Order of two Bloch levels at k = (1/2, 1/2, 0) in a base-centred monoclinic lattice with space group C2/m

A particle in the infinite continuum has H = −∇² + V, with

V = 0.5 C₁ + 0.6 C₂
C₁ = cos z
C₂ = cos x cos y

The coordinates are the phases bᵢ·r of the conventional cell's reciprocal basis, so ∇² = ∂x² + 0.5∂x∂z + 1.25∂y² + 1.5∂z², with energies in units of ħ²b₁²/2m. Reciprocal vectors G = (h, j, l) have integer entries with h + j even, and |G|² = h² + 0.5hl + 1.25j² + 1.5l².

At Bloch vector k = (1/2, 1/2, 0), sector A is even under (x, y, z) → (−x, −y, −z). Sector B is odd under (−x, −y, −z). Bound their lowest levels, E_A and E_B, and Δ = E_B − E_A.

Bounds are rounded outwards (lower ones down, upper ones up). Percentages, and bounds on Δ for this V, come from the printed numbers.

Term by term, V ≥ v = −(0.5×1 + 0.6×1) = −1.1.

Sector A has symmetrized waves of kinetic energy 0.5625, 1.8125, 2.3125, …, of which ten are needed.

function | kinetic energy t | mean square
f₁ = cos(x/2 + y/2) | 0.5625 | 1/2
f₂ = cos(x/2 + y/2 − z) | 1.8125 | 1/2
f₃ = cos(x/2 + y/2 + z) | 2.3125 | 1/2
f₄ = cos(3x/2 − y/2) | 2.5625 | 1/2
f₅ = cos(x/2 − 3y/2) | 3.0625 | 1/2
f₆ = cos(3x/2 − y/2 − z) | 3.3125 | 1/2
f₇ = cos(x/2 − 3y/2 + z) | 4.8125 | 1/2
f₈ = cos(3x/2 + 3y/2) | 5.0625 | 1/2
f₉ = cos(3x/2 + 3y/2 − z) | 5.8125 | 1/2
f₁₀ = cos(x/2 + y/2 − 2z) | 6.0625 | 1/2

C₁f₁ = (1/2) f₂ + (1/2) f₃
C₂f₁ = (1/4) f₁ + (1/4) f₄ + (1/4) f₅ + (1/4) f₈
Vf₁ = 0.15 f₁ + 0.25 f₂ + 0.25 f₃ + 0.15 f₄ + 0.15 f₅ + 0.15 f₈
C₁f₂ = (1/2) f₁ + (1/2) f₁₀
C₂f₂ = (1/4) f₃ + (1/4) f₆ + (1/4) f₇ + (1/4) f₉
Vf₂ = 0.25 f₁ + 0.15 f₃ + 0.15 f₆ + 0.15 f₇ + 0.15 f₉ + 0.25 f₁₀

So f₁ has energy θ = 0.5625 + 0.15 = 0.7125, and squared couplings (after normalization) w₂ = 0.25² = 0.0625, w₃ = 0.25² = 0.0625, w₄ = 0.15² = 0.0225, w₅ = 0.15² = 0.0225 and w₈ = 0.15² = 0.0225. Orthogonal to f₁ and f₂, H ≥ t + v ≥ 2.3125 − 1.1 = 1.2125. So E = 0.541 is a lower bound if the Schur complement of H − E on f₁ and f₂ is nonnegative. Each other function lowers that by at most the product of its couplings over t + v − E, which leaves 1/2 × [[a, b], [b, c]], with
a = 0.1715 − 0.0625/0.6715 − 0.0225/0.9215 − 0.0225/1.4215 − 0.0225/3.4215 ≥ 0.0316
c = 1.2715 − 0.0225/0.6715 − 0.0225/1.6715 − 0.0225/3.1715 − 0.0225/4.1715 − 0.0625/4.4215 ≥ 1.1979
|b| = |0.25 − 0.0375/0.6715| ≤ 0.1942
As a > 0 and ac ≥ b², E_A ≥ 0.541. From above, f₁ + u f₂ has energy (0.7125 + 0.5 u + 1.8125 u²)/(1 + u²), and u = −0.22 gives E_A ≤ 0.659.

Sector B starts at t = 0.5625, 1.8125, 2.3125, …, of which ten are needed.

function | t | mean square
g₁ = sin(x/2 + y/2) | 0.5625 | 1/2
g₂ = sin(x/2 + y/2 − z) | 1.8125 | 1/2
g₃ = sin(x/2 + y/2 + z) | 2.3125 | 1/2
g₄ = sin(3x/2 − y/2) | 2.5625 | 1/2
g₅ = sin(x/2 − 3y/2) | 3.0625 | 1/2
g₆ = sin(3x/2 − y/2 − z) | 3.3125 | 1/2
g₇ = sin(x/2 − 3y/2 + z) | 4.8125 | 1/2
g₈ = sin(3x/2 + 3y/2) | 5.0625 | 1/2
g₉ = sin(3x/2 + 3y/2 − z) | 5.8125 | 1/2
g₁₀ = sin(x/2 + y/2 − 2z) | 6.0625 | 1/2

C₁g₁ = (1/2) g₂ + (1/2) g₃
C₂g₁ = −(1/4) g₁ + (1/4) g₄ − (1/4) g₅ + (1/4) g₈
Vg₁ = −0.15 g₁ + 0.25 g₂ + 0.25 g₃ + 0.15 g₄ − 0.15 g₅ + 0.15 g₈
C₁g₂ = (1/2) g₁ + (1/2) g₁₀
C₂g₂ = −(1/4) g₃ + (1/4) g₆ − (1/4) g₇ + (1/4) g₉
Vg₂ = 0.25 g₁ − 0.15 g₃ + 0.15 g₆ − 0.15 g₇ + 0.15 g₉ + 0.25 g₁₀

Here θ = 0.5625 − 0.15 = 0.4125, and w₂ = 0.25² = 0.0625, w₃ = 0.25² = 0.0625, w₄ = 0.15² = 0.0225, w₅ = 0.15² = 0.0225 and w₈ = 0.15² = 0.0225. Keeping g₁ and g₂, with E = 0.253 below 2.3125 − 1.1:
a = 0.1595 − 0.0625/0.9595 − 0.0225/1.2095 − 0.0225/1.7095 − 0.0225/3.7095 ≥ 0.0565
c = 1.5595 − 0.0225/0.9595 − 0.0225/1.9595 − 0.0225/3.4595 − 0.0225/4.4595 − 0.0625/4.7095 ≥ 1.4997
|b| = |0.25 + 0.0375/0.9595| ≤ 0.2891
As a > 0 and ac ≥ b², E_B ≥ 0.253. From above, g₁ + u g₂ has energy (0.4125 + 0.5 u + 1.8125 u²)/(1 + u²), and u = −0.17 gives E_B ≤ 0.370.

So far −0.406 ≤ Δ ≤ −0.171, which already puts B lower. Now let P project on a sector's n functions of least kinetic energy, listed above or not. Ritz's upper bound ignores the rest. Schur's lower bound keeps the couplings to them, but lowers V to −1.1 among them. Aronszajn's lowers W = V + 1.1 ≥ 0 to WP(PWP)⁻¹PW, and also bounds the second level, which Temple's inequality needs.

sector | n | Ritz (upper) | Schur | Aronszajn | Temple | (upper − best lower)/splitting | time
A | 1 | 0.72 | 0.39 | 0.43 | −0.50 | 97% | 4 ms
A | 3 | 0.631 | 0.582 | 0.584 | 0.549 | 16% | 4 ms
A | 7 | 0.6116 | 0.6031 | 0.6033 | 0.5858 | 2.8% | 5 ms
A | 16 | 0.60519 | 0.60498 | 0.60499 | 0.60412 | 0.067% | 4 ms
A | 36 | 0.6050199 | 0.6050171 | 0.6050172 | 0.6049908 | 0.00090% | 7 ms
B | 1 | 0.42 | 0.19 | 0.22 | −0.05 | 67% | 4 ms
B | 3 | 0.332 | 0.293 | 0.295 | 0.271 | 12% | 4 ms
B | 7 | 0.3124 | 0.3047 | 0.3049 | 0.2927 | 2.5% | 4 ms
B | 16 | 0.30641 | 0.30621 | 0.30621 | 0.30556 | 0.067% | 5 ms
B | 36 | 0.3062407 | 0.3062383 | 0.3062383 | 0.3062208 | 0.00080% | 7 ms

Hence −0.2987816 ≤ Δ ≤ −0.2987765, and B is lower. Among all the levels at this k (uncertified), E_A is band 2 and E_B is band 1.

First-order perturbation theory gives Δ = −0.3. Second order gives 0.7125 − 0.0625/1.25 − 0.0625/1.75 − 0.0225/2 − 0.0225/2.5 − 0.0225/4.5 ≈ 0.6015 for A, which is provably too low, by about 1.2% of |Δ|. For B it gives 0.4125 − 0.0625/1.25 − 0.0625/1.75 − 0.0225/2 − 0.0225/2.5 − 0.0225/4.5 ≈ 0.3015, which is provably too low, by about 1.6% of |Δ|.

With λV in place of V, second order predicts Δ ≈ −0.3 λ.

λ | predicted | certified Δ
−1 | 0.300 | [0.298, 0.299]
0.25 | −0.0750 | [−0.0750, −0.0749]
0.5 | −0.150 | [−0.150, −0.149]
1 | −0.300 | [−0.299, −0.298]
2 | −0.600 | [−0.593, −0.592]
4 | −1.20 | [−1.16, −1.15]